A sum of squares for a p-wave superconductor on an infinite decorated chain of four sites per cell

The c are fermion operators, and n = c†c. The number of particles is free. H is the sum of h over all shifts of the site numbers by multiples of 4. Enclose the ground-state energy per cell, e₀, for
  (a) h = −n₁ + (2c₃c₁ + c₄c₁ + c₃c₂ + c₇c₂ − 3c†₁c₃ − c†₁c₄ − c†₂c₃ − 3c†₂c₇ + h.c.)
  (b) h = (c₃c₁ + c₄c₁ + 2c₃c₂ + c₇c₂ − 3c†₁c₃ − 3c†₁c₄ − c†₂c₃ − 3c†₂c₇ + h.c.)

Bounds are rounded outwards (lower ones down, upper ones up). Percentages come from the rounded numbers as printed.

(a) The aim is to write the energy as a constant plus squares A†A, whose means cannot be negative. H is unchanged by complex conjugation and shifts. Average the ground state over the group that these generate, and write ≃ between operators that then have equal means. Then h ≃ −n₁ + 4c₃c₁ + 2c₄c₁ + 2c₃c₂ + 2c₇c₂ − 6c†₁c₃ − 2c†₁c₄ − 2c†₂c₃ − 6c†₂c₇. Take
  A₁ = c₅ + 2c₆ + 8c†₂ + 5c†₅ + 2c†₆ + 12c†₇
    A₁†A₁ = 237 − 64n₂ − 24n₅ − 144n₇ − (8c₅c₂ + 16c₆c₂ + 8c₆c₅ − 12c₇c₅ − 24c₇c₆ + 40c†₂c₅ + 16c†₂c₆ + 96c†₂c₇ + 8c†₅c₆ + 60c†₅c₇ + 24c†₆c₇ + h.c.) ≃ 237 − 24n₁ − 64n₂ − 144n₃ − 16c₂c₁ + 24c₃c₁ + 48c₃c₂ − 16c₅c₂ − 32c₆c₂ − 16c†₁c₂ − 120c†₁c₃ − 48c†₂c₃ − 80c†₂c₅ − 32c†₂c₆ − 192c†₂c₇
  A₂ = 6c₂ + 4c₅ + 2c₆ − 9c₇ + 2c†₂ + 2c†₅ + 2c†₆ + 3c†₇
    A₂†A₂ = 21 + 32n₂ + 12n₅ + 72n₇ + (4c₅c₂ + 8c₆c₂ + 36c₇c₂ + 4c₆c₅ + 30c₇c₅ + 24c₇c₆ + 20c†₂c₅ + 8c†₂c₆ − 60c†₂c₇ + 4c†₅c₆ − 42c†₅c₇ − 24c†₆c₇ + h.c.) ≃ 21 + 12n₁ + 32n₂ + 72n₃ + 8c₂c₁ + 60c₃c₁ + 48c₃c₂ + 8c₅c₂ + 16c₆c₂ + 72c₇c₂ + 8c†₁c₂ − 84c†₁c₃ − 48c†₂c₃ + 40c†₂c₅ + 16c†₂c₆ − 120c†₂c₇
  A₃ = c₁ − c₃ − c₄ + 2c†₁ + c†₃ + c†₄
    A₃†A₃ = 6 − 3n₁ + (3c₃c₁ + 3c₄c₁ − 3c†₁c₃ − 3c†₁c₄ + h.c.) ≃ 6 − 3n₁ + 6c₃c₁ + 6c₄c₁ − 6c†₁c₃ − 6c†₁c₄
Let W = A₁†A₁ + 2A₂†A₂ + 24A₃†A₃, and compare it with the energy term by term:
operator | coefficient in W | in 72h
c†₁c₃ | −120 + 2·(−84) + 24·(−6) = −432 | −432
c†₁c₄ | 24·(−6) = −144 | −144
c†₂c₃ | −48 + 2·(−48) = −144 | −144
c†₂c₇ | −192 + 2·(−120) = −432 | −432
c₃c₁ | 24 + 2·60 + 24·6 = 288 | 288
c₄c₁ | 24·6 = 144 | 144
c₃c₂ | 48 + 2·48 = 144 | 144
c₇c₂ | 2·72 = 144 | 144
n₁ | −24 + 2·12 + 24·(−3) = −72 | −72
c†₁c₂ | −16 + 2·8 = 0 | 0
c₅c₂ | −16 + 2·8 = 0 | 0
c₂c₁ | −16 + 2·8 = 0 | 0
c₆c₂ | −32 + 2·16 = 0 | 0
n₂ | −64 + 2·32 = 0 | 0
c†₂c₅ | −80 + 2·40 = 0 | 0
c†₂c₆ | −32 + 2·16 = 0 | 0
n₃ | −144 + 2·72 = 0 | 0
1 | 237 + 2·21 + 24·6 = 423 | 0
So 72h ≃ W − 423. As ⟨W⟩ ≥ 0, e₀ ≥ −47/8 = −5.875.

For an upper bound, take the state (unnormalized; a ket lists its sites' occupations, and its own creation operators stand in the order of those sites), repeated every four sites:
  |0000⟩ + 6|1100⟩ + 3|1010⟩ + 3|1001⟩ − 5|0110⟩ + 2|0101⟩ + 4|0011⟩ on sites 2, 5, 7 and 8, with ⟨c†₅c₇⟩ = 13/50, ⟨c†₅c₈⟩ = 19/50, ⟨c†₂c₇⟩ = 21/50, ⟨c₇c₅⟩ = −1/20, ⟨c₈c₅⟩ = 1/50, ⟨c₇c₂⟩ = 3/100, ⟨n₅⟩ = 13/20
The blocks are created one after another. Between two of them, hopping and pairing have mean 0, and densities are independent. This gives −6·(13/50) − 2·(19/50) − 6·(21/50) = −121/25 from the hopping, 4·(−1/20) + 2·(1/50) + 2·(3/100) = −1/10 from the pairing and −13/20 from the site terms. So ⟨h⟩ = −5.59.

Hence −5.875 ≤ e₀ ≤ −5.59, a gap of 5.8% of the energy that the trial state gains by hopping and pairing (4.94). A ring of 12 sites gives −5.742 (uncertified).

(b) Average as before. Then h ≃ 2c₃c₁ + 2c₄c₁ + 4c₃c₂ + 2c₇c₂ − 6c†₁c₃ − 6c†₁c₄ − 2c†₂c₃ − 6c†₂c₇. Take
  A₁ = 2c₁ − c₃ − 2c₄ + 6c†₁ + 3c†₃ + 6c†₄
    A₁†A₁ = 81 − 32n₁ − 8n₃ − 32n₄ + (12c₃c₁ + 24c₄c₁ − 20c†₁c₃ − 40c†₁c₄ − 16c†₃c₄ + h.c.) ≃ 81 − 32n₁ − 8n₃ − 32n₄ + 24c₃c₁ + 48c₄c₁ − 40c†₁c₃ − 80c†₁c₄ − 32c†₃c₄
  A₂ = 5c₆ + 8c†₂ + 4c†₅ + c†₆ + 12c†₇
    A₂†A₂ = 225 − 64n₂ − 16n₅ + 24n₆ − 144n₇ − (40c₆c₂ + 20c₆c₅ − 60c₇c₆ + 32c†₂c₅ + 8c†₂c₆ + 96c†₂c₇ + 4c†₅c₆ + 48c†₅c₇ + 12c†₆c₇ + h.c.) ≃ 225 − 16n₁ − 40n₂ − 144n₃ − 40c₂c₁ + 120c₃c₂ − 80c₆c₂ − 8c†₁c₂ − 96c†₁c₃ − 24c†₂c₃ − 64c†₂c₅ − 16c†₂c₆ − 192c†₂c₇
  A₃ = 2c₁ − c₃ − 2c₄
    A₃†A₃ = 4n₁ + n₃ + 4n₄ − (2c†₁c₃ + 4c†₁c₄ − 2c†₃c₄ + h.c.) ≃ 4n₁ + n₃ + 4n₄ − 4c†₁c₃ − 8c†₁c₄ + 4c†₃c₄
  A₄ = 6c₂ + 3c₅ + 2c₆ − 9c₇ + 2c†₂ + c†₅ + 4c†₆ + 3c†₇
    A₄†A₄ = 30 + 32n₂ + 8n₅ − 12n₆ + 72n₇ + (20c₆c₂ + 36c₇c₂ + 10c₆c₅ + 18c₇c₅ + 42c₇c₆ + 16c†₂c₅ + 4c†₂c₆ − 60c†₂c₇ + 2c†₅c₆ − 30c†₅c₇ − 30c†₆c₇ + h.c.) ≃ 30 + 8n₁ + 20n₂ + 72n₃ + 20c₂c₁ + 36c₃c₁ + 84c₃c₂ + 40c₆c₂ + 72c₇c₂ + 4c†₁c₂ − 60c†₁c₃ − 60c†₂c₃ + 32c†₂c₅ + 8c†₂c₆ − 120c†₂c₇
Let W = 3A₁†A₁ + A₂†A₂ + 24A₃†A₃ + 2A₄†A₄:
operator | in W | in 72h
c†₁c₃ | 3·(−40) − 96 + 24·(−4) + 2·(−60) = −432 | −432
c†₁c₄ | 3·(−80) + 24·(−8) = −432 | −432
c†₂c₃ | −24 + 2·(−60) = −144 | −144
c†₂c₇ | −192 + 2·(−120) = −432 | −432
c₃c₁ | 3·24 + 2·36 = 144 | 144
c₄c₁ | 3·48 = 144 | 144
c₃c₂ | 120 + 2·84 = 288 | 288
c₇c₂ | 2·72 = 144 | 144
n₁ | 3·(−32) − 16 + 24·4 + 2·8 = 0 | 0
n₃ | 3·(−8) − 144 + 24 + 2·72 = 0 | 0
c†₃c₄ | 3·(−32) + 24·4 = 0 | 0
n₄ | 3·(−32) + 24·4 = 0 | 0
n₂ | −40 + 2·20 = 0 | 0
c₆c₂ | −80 + 2·40 = 0 | 0
c₂c₁ | −40 + 2·20 = 0 | 0
c†₂c₅ | −64 + 2·32 = 0 | 0
c†₂c₆ | −16 + 2·8 = 0 | 0
c†₁c₂ | −8 + 2·4 = 0 | 0
1 | 3·81 + 225 + 2·30 = 528 | 0
So 72h ≃ W − 528. Thus e₀ ≥ −22/3 ≥ −7.3334.

For an upper bound, take the state, repeated every four sites:
  7|1100⟩ + 3|1010⟩ + 6|1001⟩ − 6|0110⟩ + 3|0101⟩ + 7|0011⟩ on sites 2, 5, 7 and 8, with ⟨c†₅c₇⟩ = 21/94, ⟨c†₅c₈⟩ = ⟨c†₂c₇⟩ = 21/47, ⟨c₇c₅⟩ = ⟨c₈c₅⟩ = ⟨c₇c₂⟩ = 0
This gives −6·(21/94) − 12·(21/47) = −315/47 from the hopping and 0 from the pairing. So ⟨h⟩ = −315/47 ≤ −6.7021.

Hence −7.3334 ≤ e₀ ≤ −6.7021, a gap of 9.4% of the energy that the trial state gains by hopping and pairing (6.702). A ring of 12 sites gives −7.102.